Choosing moments to bound the energy of a C₁₂H₁₂ non-Kekulé diradical with one square in the Hubbard model

The molecule is C₁₂H₁₂, with the SMILES [CH2]C=CC=CC=C1C(=C)C=C1[CH2]. Its 12 carbons, numbered in that order, have one π orbital each, and the 12 bonds are 1–2–…–9, 10–11–12, 7–11 and 8–10. The Hamiltonian is H = −t Σ hᵢⱼ + U Σ nᵢ↑nᵢ↓, where hᵢⱼ = Σσ (c†ᵢσ cⱼσ + h.c.) hops along a bond. Here t = 1 and U = 4, so energies are in units of t.

E₀ is the lowest energy of this finite lattice model with 12 π electrons. Which of 11 families of constraints raise a lower bound on it most cheaply?

Bounds are rounded outwards (lower ones down, upper ones up), and in the table of candidates, shares between 1.5% and 2% are rounded down. Unless stated otherwise, gaps and percentages come from the printed numbers.

The Hückel levels are ±2.368, ±1.798, ±1.307, ±1, ±0.672 and 0 (twice), so 12 free electrons leave an open shell, with two in the two orbitals at 0, at a total of −14.29. With the interaction, the best determinant found, with Sᶻ = 1, gives E₀ ≤ −5.4661, and a Lanczos vector of spin 1 over 853,776 determinants gives E₀ ≤ −6.5818. Their difference, 1.1157, serves as the correlation energy.

A ground state makes the matrix ⟨A†B⟩ positive semidefinite for A, B in any list of operators, and has ⟨A†(Σnᵢ − 12)⟩ = 0, so the least ⟨H⟩ under these conditions is a lower bound. The first list has 1, cᵢσ, nᵢ, nᵢ↑nᵢ↓, cᵢ↑cᵢ↓, the spins Sᵢ and their adjoints. Averaging over spin rotations, particle–hole conjugation and the symmetry (8↔11, 9↔12) leaves 227 unknown moments, and the bound is −14.2908, which up to rounding is no better than dropping the interaction. No state has the optimal moments found. They make atom 2 empty, single and double with probabilities p₀ = 0.000, p₁ = 1.000 and p₂ = 0.000, for which Cauchy–Schwarz limits √(⟨h₁₂⟩² + ⟨h₂₃⟩²) to √(8p₁)(√p₀ + √p₂) = 0.00, yet they have √(1.649² + 1.069²) = 1.97.

At atom 7 the equations of motion are
  [c₇↑, H] = −c₆↑ − c₈↑ − c₁₁↑ + 4n₇↓c₇↑,
  [n₇↓c₇↑, H] = 4n₇↓c₇↑ − (n₇↓c₆↑ − S⁻₇c₆↓ + c†₆↓c₇↑c₇↓) − (n₇↓c₈↑ − S⁻₇c₈↓ + c†₈↓c₇↑c₇↓) − (n₇↓c₁₁↑ − S⁻₇c₁₁↓ + c†₁₁↓c₇↑c₇↓).
They suggest some of these 11 candidates, each taken together with adjoints, spin-rotated images and i ↔ j:
- Hubbard operators: nᵢ↓cᵢ↑ on the 12 atoms
- bond hops: c†ᵢσ cⱼσ′ on the 12 bonds
- bond pairs: cᵢσ cⱼσ′ on the 12 bonds
- spin-dressed electrons: Sᶻᵢcⱼ↑ + S⁻ᵢcⱼ↓ on the 12 bonds
- charge-dressed electrons: nᵢcⱼ↑ on the 12 bonds
- pair-dressed holes: c†ⱼ↓cᵢ↑cᵢ↓ on the 12 bonds
- electron triples: cᵢ↑cᵢ↓cⱼ↑ on the 12 bonds
- spin-dressed Hubbard operators: Sᶻᵢ(nⱼ↓ − ½)cⱼ↑ + S⁻ᵢ(nⱼ↑ − ½)cⱼ↓ on the 12 bonds
- distant spin dressings: Sᶻᵢcₖ↑ + S⁻ᵢcₖ↓ on the 13 pairs i, k two bonds apart
- distant charge dressings: nᵢcₖ↑ on the 13 pairs i, k two bonds apart
- three-site operators: the spin-½ parts of c†cc, one factor per atom, on the 15 connected triples

Each round tries every candidate left. The table gives the share of the remaining gap that it closes, and in brackets the moments that it adds. Of those that close at least 2% and a third of the round's largest share, the best per added moment is kept. A row ends when its family is kept, and too large means over 3500 moments. We stop after six rounds. Figures for sets whose bounds aren't printed use unrounded values.

candidate | round 1 | round 2 | round 3 | round 4 | round 5 | round 6
Hubbard operators | 84% (69)
bond hops | 80% (234) | 4% (234) | 12% (223) | 1% (203) | 0.2% (203) | 1.6% (192)
bond pairs | 51% (84) | 0% (84) | 0% (73) | 0% (73) | 0% (73) | 0% (62)
spin-dressed electrons | 0% (159) | 55% (228)
charge-dressed electrons | 62% (159) | 16% (228) | 2% (350) | 5% (468) | 4% (590)
pair-dressed holes | 53% (141) | 7% (219) | 1% (361) | 3% (479) | 2% (601) | 10% (712)
electron triples | 0% (101) | 0% (92) | 0% (92) | 0% (92) | 0% (92) | <0.1% (81)
spin-dressed Hubbard operators | 0% (179) | 27% (228) | 18% (341) | 31% (479)
distant spin dressings | 0% (174) | 30% (252) | 43% (404)
distant charge dressings | 0% (174) | 4% (252) | 3% (407) | 3% (599) | 4% (717) | 6% (718)
three-site operators | 0% (981) | 13% (1223) | 43% (1659) | 20% (2106) | too large | too large

round | added | moments | largest block | seconds for the kept set | E₀ ≥ | gap/correlation energy
1 | Hubbard operators | 296 | 20 | 0.07 | −7.7856 | 108%
2 | spin-dressed electrons | 524 | 38 | 0.2 | −7.1250 | 49%
3 | distant spin dressings | 928 | 57 | 0.6 | −6.8931 | 28%
4 | spin-dressed Hubbard operators | 1407 | 75 | 1.6 | −6.7973 | 19%
5 | charge-dressed electrons | 1997 | 93 | 4.3 | −6.7888 | 19%
6 | pair-dressed holes | 2709 | 111 | 9.2 | −6.7691 | 17%

The spin-dressed electrons work together with the Hubbard operators: they raise the bound by under 0.001 in round 1, but by 0.6606 in round 2. Once the Hubbard operators are in, the gain from bond hops falls from 6.144 to 0.042. Leaving one family out of the final set multiplies its gap by 5.4 (Hubbard operators), 1.67 (spin-dressed electrons), 1.94 (distant spin dressings), 1.29 (spin-dressed Hubbard operators), 1.12 (charge-dressed electrons) and 1.11 (pair-dressed holes).

Here are some uncertified moments of the optima found, beside the symmetry-averaged trial state's. Spin correlations are left out where the energy needn't fix them yet.

moment | round 1 | round 2 | round 6 | trial state
⟨n₁↑n₁↓⟩ | 0.058 | 0.063 | 0.067 | 0.069
⟨n₂↑n₂↓⟩ | 0.098 | 0.098 | 0.100 | 0.100
⟨n₃↑n₃↓⟩ | 0.086 | 0.092 | 0.097 | 0.095
⟨n₄↑n₄↓⟩ | 0.090 | 0.096 | 0.102 | 0.102
⟨n₅↑n₅↓⟩ | 0.089 | 0.095 | 0.100 | 0.097
⟨n₆↑n₆↓⟩ | 0.090 | 0.095 | 0.103 | 0.103
⟨n₇↑n₇↓⟩ | 0.091 | 0.102 | 0.112 | 0.107
⟨h₁₂⟩ | 1.213 | 1.177 | 1.189 | 1.241
⟨h₂₃⟩ | 0.986 | 0.922 | 0.867 | 0.793
⟨h₃₄⟩ | 1.050 | 1.040 | 1.055 | 1.074
⟨h₄₅⟩ | 1.031 | 1.001 | 0.977 | 0.912
⟨h₅₆⟩ | 1.036 | 0.997 | 0.993 | 0.978
⟨h₆₇⟩ | 1.019 | 1.028 | 1.032 | 1.002
⟨h₇₈⟩ | 0.720 | 0.681 | 0.681 | 0.633
⟨S₁·S₂⟩ | – | −0.484 | −0.474 | −0.506
⟨S₂·S₃⟩ | – | −0.333 | −0.267 | −0.221
⟨S₃·S₄⟩ | – | −0.398 | −0.375 | −0.381
⟨S₄·S₅⟩ | – | −0.376 | −0.328 | −0.285
⟨S₅·S₆⟩ | – | −0.370 | −0.340 | −0.322
⟨S₆·S₇⟩ | – | −0.391 | −0.350 | −0.329

With the multipliers checked in interval arithmetic, the families kept give −6.7691 ≤ E₀ ≤ −6.5818. For other values of U, here is the bracket with the first list and Hubbard operators, and the share of it that one more family closes.

U | 1 | 2 | 8 | 16
E₀ ≤ | −11.679 | −9.543 | −3.803 | −1.995
E₀ ≥ | −12.051 | −10.284 | −5.049 | −2.843
bond hops | 0.2% | 2% | 2% | 1%
bond pairs | 0% | 0% | 0% | 0%
spin-dressed electrons | 59% | 57% | 56% | 58%
charge-dressed electrons | 13% | 15% | 17% | 15%
pair-dressed holes | 9% | 8% | 5% | 2%
electron triples | 0% | 0% | 0% | 0%
spin-dressed Hubbard operators | 14% | 19% | 48% | 59%
distant spin dressings | 41% | 36% | 23% | 13%
distant charge dressings | 12% | 8% | 1% | 0.2%
three-site operators | 10% | 12% | 10% | 5%